# What squares of pair operators can't prove: two B–H σ bonds and one B–N π bond of aminoborane with the three bonds at B in one plane

Aminoborane (BH₄N, SMILES BN), with the three bonds at B in one plane. Bond lengths in Å: B–N 1.38; B–H3, B–H4 1.17. We keep 6 electrons in 6 localized RHF/cc-pVDZ orbitals, and freeze the other 10. Filled in the mean field: 1 = σ(B–H3), 2 = σ(B–H4), 3 = π(B–N). Empty: 4 = π*(B–N), 5 = σ*(B–H3), 6 = σ*(B–H4). Only the repulsion integrals that round to at least 10 millihartree in size are kept, and the mean field of the others is included in h.

H = Σ h_pq E_pq + ½ Σ (pq|rs) (E_pq E_rs − δ_qr E_ps), where E_pq = a†_p↑ a_q↑ + a†_p↓ a_q↓. It is defined by these rounded integrals, in units of 5 millihartree, with h_pq = h_qp and (pq|rs) = (qp|rs) = (rs|pq). Any others are zero.
h11 = −476, h22 = −476, h33 = −419, h44 = −393, h55 = −326, h66 = −326, h12 = −15, h15 = −32, h16 = −3, h25 = −3, h26 = −32, h34 = −15, h56 = −9
(11|11) = 128, (11|22) = 65, (11|33) = 55, (11|44) = 78, (11|55) = 118, (11|66) = 72, (22|22) = 128, (22|33) = 55, (22|44) = 78, (22|55) = 72, (22|66) = 118, (33|33) = 113, (33|44) = 78, (33|55) = 59, (33|66) = 59, (44|44) = 92, (44|55) = 82, (44|66) = 82, (55|55) = 118, (55|66) = 79, (66|66) = 118
(12|12) = 2, (14|14) = 6, (15|15) = 27, (16|16) = 4, (24|24) = 6, (25|25) = 4, (26|26) = 27, (34|34) = 16, (45|45) = 5, (46|46) = 5, (56|56) = 4
(11|15) = −10, (11|16) = −2, (11|25) = 6, (11|26) = 13, (11|34) = 10, (11|56) = 2, (22|15) = 13, (22|16) = 6, (22|25) = −2, (22|26) = −10, (22|34) = 10, (22|56) = 2, (33|15) = 9, (33|16) = −3, (33|25) = −3, (33|26) = 9, (33|34) = −22, (33|56) = −6, (44|12) = 2, (44|15) = 14, (44|26) = 14, (44|34) = 4, (44|56) = −2, (55|15) = −8, (55|25) = 4, (55|26) = 15, (55|34) = 10, (66|15) = 15, (66|16) = 4, (66|26) = −8, (66|34) = 10
(12|15) = 2, (12|16) = 2, (12|25) = 2, (12|26) = 2, (12|56) = 2, (13|14) = 2, (13|45) = 2, (14|24) = 3, (14|35) = 2, (14|45) = 5, (14|46) = 3, (15|26) = 4, (15|34) = 2, (15|56) = −2, (16|25) = 2, (16|56) = 3, (23|24) = 2, (23|46) = 2, (24|36) = 2, (24|45) = 3, (24|46) = 5, (25|56) = 3, (26|34) = 2, (26|56) = −2, (35|45) = 2, (36|46) = 2, (45|46) = 3

Proved bounds are rounded outwards, and gaps and percentages come from the printed numbers. Means, estimates and other approximate numbers below are rounded one at a time, so a list of them can miss its exact total in the last digit, and one that shows as zero may just be small.

A lower bound L on the lowest energy E of 6 electrons is proved by writing H − L as a sum of squares |A|² = A†A, plus terms that vanish for 6 electrons. Suppose that each A is a linear combination of annihilators and products of two annihilators, or is the adjoint of one. These are the D and Q conditions on the two-electron density matrix. How high can L be? It can't exceed the mean of H under any linear rule for taking means that gives 1 the mean 1, those vanishing terms the mean 0, and each such square a nonnegative mean, even if no state has those means. The aim is to build such a rule by hand, with as low an energy as possible, and then to find a square of another type that rules it out.

## How pairs couple

The mean-field determinant Φ = |222000⟩ has the energy −2·476 − 2·476 − 2·419 + 128 + 128 + 113 + 4·65 + 4·55 + 4·55 − 2·2 = −1677. Let P_pp = a_p↓ a_p↑ and P_pq = a_q↓ a_p↑ + a_p↓ a_q↑ remove singlet pairs, and let R_pq = (√2 a_q↑ a_p↑, a_q↓ a_p↑ + a_q↑ a_p↓, √2 a_q↓ a_p↓) remove a triplet pair. Write P12 for P_pq with p = 1 and q = 2, and so on. Each of these operators with p ≠ q is √2 times a normalized one.

H moves a normalized pair from the filled orbitals i, j to the empty orbitals a, b with the amplitude (ia|jb) + (ib|ja) for a singlet and (ia|jb) − (ib|ja) for a triplet, except that each doubly occupied orbital brings a factor 1/√2. Where that factor occurs once, we use 0.7, which keeps the numbers rational and just shrinks that excitation by 1%.

| singlet from | to 44 | to 45 | to 46 | to 55 | to 56 | to 66 |
| --- | --- | --- | --- | --- | --- | --- |
| 11 | 6 | 0 | 0 | 27 | 0 | 4 |
| 12 | 4.2 | 0 | 0 | 0 | 6 | 0 |
| 13 | 0 | 4 | 0 | 0 | 0 | 0 |
| 22 | 6 | 0 | 0 | 4 | 0 | 27 |
| 23 | 0 | 0 | 4 | 0 | 0 | 0 |
| 33 | 16 | 0 | 0 | 0 | 0 | 0 |

| triplet from | to 45 | to 46 | to 56 |
| --- | --- | --- | --- |
| 12 | 0 | 0 | 2 |
| 13 | 0 | 0 | 0 |
| 23 | 0 | 0 | 0 |

## A density matrix that no state has

In a real state, each excitation with the amplitude t has to be paid for with a probability t² of being excited. But pair operators can't tell whether several excitations share the same probability. Choose some filled orbitals and as many empty ones, and let Ω be Φ with all the electrons of the first moved into the second. Match the pairs in the first set one-to-one with those in the second, singlets with singlets and triplets with triplets, and let χ be the sum of those pair excitations of Φ, each with the sign that lowers the energy. Then take means with
ρ = (|Φ⟩⟨Φ| + t |χ⟩⟨Φ| + t |Φ⟩⟨χ| + t² |Ω⟩⟨Ω|)/(1 + t²).
With two or more orbitals in each set, this isn't a positive operator. But if A removes two electrons, with the vectors of coefficients x on the chosen filled pairs and y on the chosen empty ones, then |AΦ| ≥ |x|, |AΩ| ≥ |y| and |⟨Aχ|AΦ⟩| ≤ |x||y|. So the mean of |A|² is at least (|x| − t|y|)²/(1 + t²) ≥ 0. The same holds if A adds two, with x and y exchanged, and operators that add or remove one electron don't see χ at all. With v = −⟨χ|H|Φ⟩, which is the sum of the sizes of the matched amplitudes with each triplet counted three times, and Δ for the energy of Ω above Φ, the mean of H lies (2tv − t²Δ)/(1 + t²) below that in Φ. The best t makes this √(Δ²/4 + v²) − Δ/2. Of the choices that empty just one orbital, the table has only the main ones.

| emptied | filled | v for the best matching | Δ | lowering |
| --- | --- | --- | --- | --- |
| 1 | 5 | 27 | 330 | 2.19 |
| 2 | 6 | 27 | 330 | 2.19 |
| 3 | 4 | 16 | 191 | 1.33 |
| 12 | 45 | 27 + 6 = 33 | 558 | 1.94 |
| 12 | 46 | 6 + 27 = 33 | 558 | 1.94 |
| 12 | 56 | 27 + 6 + 27 + 3·2 = 66 | 664 | 6.50 |
| 13 | 45 | 27 + 4 + 16 = 47 | 523 | 4.19 |
| 13 | 46 | 4 + 16 = 20 | 661 | 0.60 |
| 13 | 56 | 27 | 791 | 0.92 |
| 23 | 45 | 4 + 16 = 20 | 661 | 0.60 |
| 23 | 46 | 27 + 4 + 16 = 47 | 523 | 4.19 |
| 23 | 56 | 27 | 791 | 0.92 |
| 123 | 456 | 27 + 6 + 4 + 27 + 4 + 16 + 3·2 = 90 | 859 | 9.33 |

The best choice has Ω = |000222⟩ and
χ = (−P55†P11 − 0.5 P56†P12 − 0.5 P45†P13 − P66†P22 − 0.5 P46†P23 − P44†P33 − 0.5 R56†·R12) Φ.
The best t is the unrounded lowering divided by v, so take t = 0.1. The mean of H is then −1677 − 9.41/1.01 ≤ −1686.31, and no proof from these squares can give a higher L.

For comparison, diagonalizing gives E ≈ −1683.71, and solving the semidefinite program shows that the best such proof gives L ≈ −1692.90 (both computed, not proved). So the true correlation energy is about 6.71, these squares allow 15.90, and ρ accounts for 28% of the difference.

## Looking for a square that it makes negative

The flaw in ρ is that one rare event, Ω, supports many excitations at once. An operator that undoes one electron's excitation can see that, because it meets every pair excitation that this electron is part of. So try squares of A + Σ c B, where A is E_ia, or the spin vector S_ia = ½ a_i† σ a_a with σ the Pauli matrices, and each B is an excitation E_bj or S_bj. Here i and j are among the orbitals that Ω empties, and a and b among those that it fills. Leaving out the factor 1/(1 + t²), the mean of |E_ia|² is 2t², from Ω, that of |E_bj|² is 2, from Φ, and that of E_ia†E_bj is t m, where m = ⟨χ|E_ai E_bj|Φ⟩. Different B have no cross terms. The best coefficients are therefore c = −t m/2, and leave (2 − Σ m²/2) t². For spin vectors, with m = ⟨χ|S_ai·S_bj|Φ⟩, each 2 becomes 1.5.

| A | m | lowest mean, divided by t² |
| --- | --- | --- |
| E14 | −1 with E53 | 1.50 |
| E15 | −2 with E51, −4 with E62, −1 with E43 | −8.50 |
| E24 | −1 with E63 | 1.50 |
| E26 | −4 with E51, −2 with E62, −1 with E43 | −8.50 |
| E34 | −1 with E51, −1 with E62, −2 with E43 | −1.00 |
| E35 | −1 with E41 | 1.50 |
| E36 | −1 with E42 | 1.50 |
| S14 | 0.75 with S53 | 1.13 |
| S15 | 1.5 with S51, 0.75 with S43 | −0.38 |
| S24 | 0.75 with S63 | 1.13 |
| S26 | 1.5 with S62, 0.75 with S43 | −0.38 |
| S34 | 0.75 with S51, 0.75 with S62, 1.5 with S43 | −0.75 |
| S35 | 0.75 with S41 | 1.13 |
| S36 | 0.75 with S42 | 1.13 |

The lowest mean is exactly zero for the other choices of A, which are E16, E25, S16 and S25.

So ρ fails the G condition. Take the square |E15 + 0.1 E51 + 0.2 E62 + 0.05 E43|². Its values in Φ, between Φ and χ, and in Ω are 0.105, −1.05 and 2, so its mean is
(0.105 − 2.1 t + 2 t²)/(1 + t²) ≈ −0.084.
A square can't have a negative mean in any state, so no state, pure or mixed, has the one- and two-electron density matrices of ρ.

## What such squares add to the proof

A square can raise L only if it is negative under every rule that reaches L, and it stays useful in a tight proof only if it is nearly zero in the true ground state. These can pull apart, so beside each of the most negative ones, up to five in all, try the same operators with the coefficients that make it smallest in the ground state. The last column is the rise in the best L when that one square is allowed too (computed, not proved).

| operator to square | mean with ρ | mean in the ground state | rise in L |
| --- | --- | --- | --- |
| E15 + 0.1 E51 + 0.2 E62 + 0.05 E43 | −0.084 | 0.074 | 0.30 |
| E15 + 0.08 E51 + 0.01 E62 + 0.01 E43 | −0.009 | 0.000 | 1.73 |
| E26 + 0.2 E51 + 0.1 E62 + 0.05 E43 | −0.084 | 0.074 | 0.30 |
| E26 + 0.01 E51 + 0.08 E62 + 0.01 E43 | −0.009 | 0.000 | 1.73 |
| E34 + 0.05 E51 + 0.05 E62 + 0.1 E43 | −0.010 | 0.014 | 0.10 |
| E34 + 0.01 E51 + 0.01 E62 + 0.09 E43 | −0.003 | 0.006 | 0.05 |
| S15 − 0.1 S51 − 0.05 S43 | −0.004 | 0.003 | 1.76 |
| S15 − 0.08 S51 − 0.01 S43 | −0.001 | 0.000 | 1.67 |
| S34 − 0.05 S51 − 0.05 S62 − 0.1 S43 | −0.007 | 0.004 | 2.03 |
| S34 − 0.01 S51 − 0.01 S62 − 0.09 S43 | −0.003 | 0.000 | 1.92 |

## Result

It is proved that squares of pair operators alone can't give a bound above −1686.31 for this Hamiltonian, which is about 13 millihartree below the computed E. With all the squares in the last table they would give about −1687.75, and with every square of a one-electron operator (the full G condition) about −1684.40.

# The same method for two B–H σ bonds and one B–N π bond of aminoborane with the three bonds at B each 24° out of plane

Aminoborane (BH₄N, SMILES BN), with the three bonds at B each 24° out of plane. Bond lengths in Å: B–N 1.38; B–H3, B–H4 1.17. We keep 6 electrons in 6 localized RHF/cc-pVDZ orbitals, and freeze the other 10. Filled in the mean field: 1 = σ(B–H3), 2 = σ(B–H4), 3 = π(B–N). Empty: 4 = π*(B–N), 5 = σ*(B–H3), 6 = σ*(B–H4). Only the repulsion integrals that round to at least 20 millihartree in size are kept, and the mean field of the others is included in h.

H = Σ h_pq E_pq + ½ Σ (pq|rs) (E_pq E_rs − δ_qr E_ps), where E_pq = a†_p↑ a_q↑ + a†_p↓ a_q↓. It is defined by these rounded integrals, in units of 5 millihartree, with h_pq = h_qp and (pq|rs) = (qp|rs) = (rs|pq). Any others are zero.
h11 = −481, h22 = −481, h33 = −427, h44 = −390, h55 = −334, h66 = −334, h12 = −17, h13 = 5, h14 = 11, h15 = −28, h16 = −12, h23 = 5, h24 = 11, h25 = −12, h26 = −28, h34 = −15, h45 = −12, h46 = −12, h56 = 4
(11|11) = 126, (11|22) = 67, (11|33) = 58, (11|44) = 76, (11|55) = 116, (11|66) = 72, (22|22) = 126, (22|33) = 58, (22|44) = 76, (22|55) = 72, (22|66) = 116, (33|33) = 110, (33|44) = 80, (33|55) = 60, (33|66) = 60, (44|44) = 95, (44|55) = 80, (44|66) = 80, (55|55) = 117, (55|66) = 77, (66|66) = 117
(14|14) = 5, (15|15) = 27, (24|24) = 5, (26|26) = 27, (34|34) = 19, (45|45) = 5, (46|46) = 5, (56|56) = 4
(11|14) = −4, (11|15) = −10, (11|24) = −4, (11|25) = 6, (11|26) = 12, (11|34) = 9, (11|46) = −6, (22|14) = −4, (22|15) = 12, (22|16) = 6, (22|24) = −4, (22|26) = −10, (22|34) = 9, (22|45) = −6, (33|15) = 7, (33|26) = 7, (33|34) = −22, (44|15) = 14, (44|26) = 14, (44|34) = 5, (55|15) = −8, (55|25) = 5, (55|26) = 13, (55|34) = 10, (55|46) = −5, (66|15) = 13, (66|16) = 5, (66|26) = −8, (66|34) = 10, (66|45) = −5
(14|45) = 4, (15|26) = 4, (24|46) = 4

A lower bound L on the lowest energy E of 6 electrons is proved by writing H − L as a sum of squares |A|² = A†A, plus terms that vanish for 6 electrons. Suppose that each A is a linear combination of annihilators and products of two annihilators, or is the adjoint of one.

## How pairs couple

The mean-field determinant Φ = |222000⟩ has the energy −2·481 − 2·481 − 2·427 + 126 + 126 + 110 + 4·67 + 4·58 + 4·58 = −1684.

| singlet from | to 44 | to 45 | to 46 | to 55 | to 56 | to 66 |
| --- | --- | --- | --- | --- | --- | --- |
| 11 | 5 | 0 | 0 | 27 | 0 | 0 |
| 12 | 0 | 0 | 0 | 0 | 4 | 0 |
| 13 | 0 | 0 | 0 | 0 | 0 | 0 |
| 22 | 5 | 0 | 0 | 0 | 0 | 27 |
| 23 | 0 | 0 | 0 | 0 | 0 | 0 |
| 33 | 19 | 0 | 0 | 0 | 0 | 0 |

| triplet from | to 45 | to 46 | to 56 |
| --- | --- | --- | --- |
| 12 | 0 | 0 | 4 |
| 13 | 0 | 0 | 0 |
| 23 | 0 | 0 | 0 |

## A density matrix that no state has

Of the choices that empty just one orbital, the table has only the main ones.

| emptied | filled | v for the best matching | Δ | lowering |
| --- | --- | --- | --- | --- |
| 1 | 5 | 27 | 313 | 2.31 |
| 2 | 6 | 27 | 313 | 2.31 |
| 3 | 4 | 19 | 183 | 1.95 |
| 12 | 45 | 27 + 5 = 32 | 536 | 1.90 |
| 12 | 46 | 5 + 27 = 32 | 536 | 1.90 |
| 12 | 56 | 27 + 4 + 27 + 3·4 = 70 | 618 | 7.83 |
| 13 | 45 | 27 + 19 = 46 | 504 | 4.16 |
| 13 | 46 | 19 | 626 | 0.58 |
| 13 | 56 | 27 | 744 | 0.98 |
| 23 | 45 | 19 | 626 | 0.58 |
| 23 | 46 | 27 + 19 = 46 | 504 | 4.16 |
| 23 | 56 | 27 | 744 | 0.98 |
| 123 | 456 | 27 + 4 + 27 + 19 + 3·4 = 89 | 817 | 9.58 |

The best choice has Ω = |000222⟩ and
χ = (−P55†P11 − 0.5 P56†P12 − P66†P22 − P44†P33 − 0.5 R56†·R12) Φ.
The best t is the unrounded lowering divided by v, so take t = 0.11. The mean of H is then −1684 − 9.6943/1.0121 ≤ −1693.57, and no proof from these squares can give a higher L.

For comparison, diagonalizing gives E ≈ −1691.63, and solving the semidefinite program shows that the best such proof gives L ≈ −1701.35 (both computed, not proved). So the true correlation energy is about 7.63, these squares allow 17.35, and ρ accounts for 20% of the difference.

## Looking for a square that it makes negative

| A | m | lowest mean, divided by t² |
| --- | --- | --- |
| E14 | none | 2.00 |
| E15 | −2 with E51, −4 with E62 | −8.00 |
| E24 | none | 2.00 |
| E26 | −4 with E51, −2 with E62 | −8.00 |
| E35 | none | 2.00 |
| E36 | none | 2.00 |
| S14 | none | 1.50 |
| S24 | none | 1.50 |
| S35 | none | 1.50 |
| S36 | none | 1.50 |

The lowest mean is exactly zero for the other choices of A, which are E16, E25, E34, S15, S16, S25, S26 and S34.

So ρ fails the G condition. Take the square |E15 + 0.11 E51 + 0.22 E62|². Its values in Φ, between Φ and χ, and in Ω are 0.121, −1.1 and 2, so its mean is
(0.121 − 2.2 t + 2 t²)/(1 + t²) ≈ −0.096.
A square can't have a negative mean in any state, so no state, pure or mixed, has the one- and two-electron density matrices of ρ.

## What such squares add to the proof

The last column is the rise in the best L when that one square is allowed too (computed, not proved).

| operator to square | mean with ρ | mean in the ground state | rise in L |
| --- | --- | --- | --- |
| E15 + 0.11 E51 + 0.22 E62 | −0.096 | 0.082 | 1.01 |
| E15 + 0.09 E51 + 0.02 E62 | −0.016 | 0.001 | 2.56 |
| E26 + 0.22 E51 + 0.11 E62 | −0.096 | 0.082 | 1.01 |
| E26 + 0.02 E51 + 0.09 E62 | −0.016 | 0.001 | 2.56 |

## Result

It is proved that squares of pair operators alone can't give a bound above −1693.57 for this Hamiltonian, which is about 9.7 millihartree below the computed E. With all the squares in the last table they would give about −1696.64, and with every square of a one-electron operator (the full G condition) about −1691.98.

# The same method for two B–H σ bonds and one B–N π bond of aminoborane with the three bonds at B each 32° out of plane

Aminoborane (BH₄N, SMILES BN), with the three bonds at B each 32° out of plane. Bond lengths in Å: B–N 1.38; B–H3, B–H4 1.17. We keep 6 electrons in 6 localized RHF/cc-pVDZ orbitals, and freeze the other 10. Filled in the mean field: 1 = σ(B–H3), 2 = σ(B–H4), 3 = π(B–N). Empty: 4 = π*(B–N), 5 = σ*(B–H3), 6 = σ*(B–H4). Only the repulsion integrals that round to at least 20 millihartree in size are kept, and the mean field of the others is included in h.

H = Σ h_pq E_pq + ½ Σ (pq|rs) (E_pq E_rs − δ_qr E_ps), where E_pq = a†_p↑ a_q↑ + a†_p↓ a_q↓. It is defined by these rounded integrals, in units of 5 millihartree, with h_pq = h_qp and (pq|rs) = (qp|rs) = (rs|pq). Any others are zero.
h11 = −484, h22 = −484, h33 = −435, h44 = −388, h55 = −340, h66 = −340, h12 = −19, h13 = 8, h14 = 15, h15 = −23, h16 = −12, h23 = 8, h24 = 15, h25 = −12, h26 = −23, h34 = −11, h35 = −8, h36 = −8, h45 = −17, h46 = −17, h56 = 11
(11|11) = 124, (11|22) = 68, (11|33) = 60, (11|44) = 75, (11|55) = 115, (11|66) = 72, (22|22) = 124, (22|33) = 60, (22|44) = 75, (22|55) = 72, (22|66) = 115, (33|33) = 108, (33|44) = 81, (33|55) = 62, (33|66) = 62, (44|44) = 97, (44|55) = 79, (44|66) = 79, (55|55) = 116, (55|66) = 76, (66|66) = 116
(14|14) = 5, (15|15) = 28, (24|24) = 5, (26|26) = 28, (34|34) = 20, (45|45) = 5, (46|46) = 5, (56|56) = 4
(11|14) = −5, (11|15) = −9, (11|24) = −5, (11|25) = 6, (11|26) = 11, (11|34) = 8, (11|35) = 4, (11|46) = −7, (22|14) = −5, (22|15) = 11, (22|16) = 6, (22|24) = −5, (22|26) = −9, (22|34) = 8, (22|36) = 4, (22|45) = −7, (33|15) = 5, (33|26) = 5, (33|34) = −21, (44|15) = 14, (44|26) = 14, (44|34) = 5, (55|15) = −8, (55|24) = −4, (55|25) = 5, (55|26) = 12, (55|34) = 9, (55|35) = 4, (55|46) = −6, (66|14) = −4, (66|15) = 12, (66|16) = 5, (66|26) = −8, (66|34) = 9, (66|36) = 4, (66|45) = −6
(14|45) = 4, (15|26) = 5, (15|34) = 4, (24|46) = 4, (26|34) = 4

A lower bound L on the lowest energy E of 6 electrons is proved by writing H − L as a sum of squares |A|² = A†A, plus terms that vanish for 6 electrons. Suppose that each A is a linear combination of annihilators and products of two annihilators, or is the adjoint of one.

## How pairs couple

The mean-field determinant Φ = |222000⟩ has the energy −2·484 − 2·484 − 2·435 + 124 + 124 + 108 + 4·68 + 4·60 + 4·60 = −1698.

| singlet from | to 44 | to 45 | to 46 | to 55 | to 56 | to 66 |
| --- | --- | --- | --- | --- | --- | --- |
| 11 | 5 | 0 | 0 | 28 | 0 | 0 |
| 12 | 0 | 0 | 0 | 0 | 5 | 0 |
| 13 | 0 | 4 | 0 | 0 | 0 | 0 |
| 22 | 5 | 0 | 0 | 0 | 0 | 28 |
| 23 | 0 | 0 | 4 | 0 | 0 | 0 |
| 33 | 20 | 0 | 0 | 0 | 0 | 0 |

| triplet from | to 45 | to 46 | to 56 |
| --- | --- | --- | --- |
| 12 | 0 | 0 | 5 |
| 13 | −4 | 0 | 0 |
| 23 | 0 | −4 | 0 |

## A density matrix that no state has

Of the choices that empty just one orbital, the table has only the main ones.

| emptied | filled | v for the best matching | Δ | lowering |
| --- | --- | --- | --- | --- |
| 1 | 5 | 28 | 304 | 2.56 |
| 2 | 6 | 28 | 304 | 2.56 |
| 3 | 4 | 20 | 183 | 2.16 |
| 12 | 45 | 28 + 5 = 33 | 531 | 2.04 |
| 12 | 46 | 5 + 28 = 33 | 531 | 2.04 |
| 12 | 56 | 28 + 5 + 28 + 3·5 = 76 | 600 | 9.48 |
| 13 | 45 | 28 + 4 + 20 + 3·4 = 64 | 495 | 8.14 |
| 13 | 46 | 20 | 611 | 0.65 |
| 13 | 56 | 28 | 714 | 1.10 |
| 23 | 45 | 20 | 611 | 0.65 |
| 23 | 46 | 28 + 4 + 20 + 3·4 = 64 | 495 | 8.14 |
| 23 | 56 | 28 | 714 | 1.10 |
| 123 | 456 | 28 + 5 + 4 + 28 + 4 + 20 + 3·5 + 3·4 + 3·4 = 128 | 799 | 20.00 |

The best choice has Ω = |000222⟩ and
χ = (−P55†P11 − 0.5 P56†P12 − 0.5 P45†P13 − P66†P22 − 0.5 P46†P23 − P44†P33 − 0.5 R56†·R12 + 0.5 R45†·R13 + 0.5 R46†·R23) Φ.
The best t is the unrounded lowering divided by v, so take t = 0.16. The mean of H is then −1698 − 20.5056/1.0256 ≤ −1717.99, and no proof from these squares can give a higher L.

For comparison, diagonalizing gives E ≈ −1706.85, and solving the semidefinite program shows that the best such proof gives L ≈ −1722.00 (both computed, not proved). So the true correlation energy is about 8.85, these squares allow 24.00, and ρ accounts for 74% of the difference.

## Looking for a square that it makes negative

| A | m | lowest mean, divided by t² |
| --- | --- | --- |
| E15 | −2 with E51, −4 with E62, −4 with E43 | −16.00 |
| E26 | −4 with E51, −2 with E62, −4 with E43 | −16.00 |
| E34 | −4 with E51, −4 with E62, −2 with E43 | −16.00 |

The lowest mean is exactly zero for the other choices of A, which are E14, E16, E24, E25, E35, E36, S14, S15, S16, S24, S25, S26, S34, S35 and S36.

So ρ fails the G condition. Take the square |E15 + 0.16 E51 + 0.32 E62 + 0.32 E43|². Its values in Φ, between Φ and χ, and in Ω are 0.4608, −2.88 and 2, so its mean is
(0.4608 − 5.76 t + 2 t²)/(1 + t²) ≈ −0.40.
A square can't have a negative mean in any state, so no state, pure or mixed, has the one- and two-electron density matrices of ρ.

## What such squares add to the proof

The last column is the rise in the best L when that one square is allowed too (computed, not proved).

| operator to square | mean with ρ | mean in the ground state | rise in L |
| --- | --- | --- | --- |
| E15 + 0.16 E51 + 0.32 E62 + 0.32 E43 | −0.399 | 0.356 | 1.33 |
| E15 + 0.09 E51 + 0.02 E62 + 0.03 E43 | −0.050 | 0.001 | 3.13 |
| E26 + 0.32 E51 + 0.16 E62 + 0.32 E43 | −0.399 | 0.356 | 1.33 |
| E26 + 0.02 E51 + 0.09 E62 + 0.03 E43 | −0.050 | 0.001 | 3.13 |
| E34 + 0.32 E51 + 0.32 E62 + 0.16 E43 | −0.399 | 0.356 | 0.61 |
| E34 + 0.03 E51 + 0.03 E62 + 0.13 E43 | −0.070 | 0.012 | 0.42 |

## Result

It is proved that squares of pair operators alone can't give a bound above −1717.99 for this Hamiltonian, which is about 56 millihartree below the computed E. With all the squares in the last table they would give about −1716.18, and with every square of a one-electron operator (the full G condition) about −1707.34.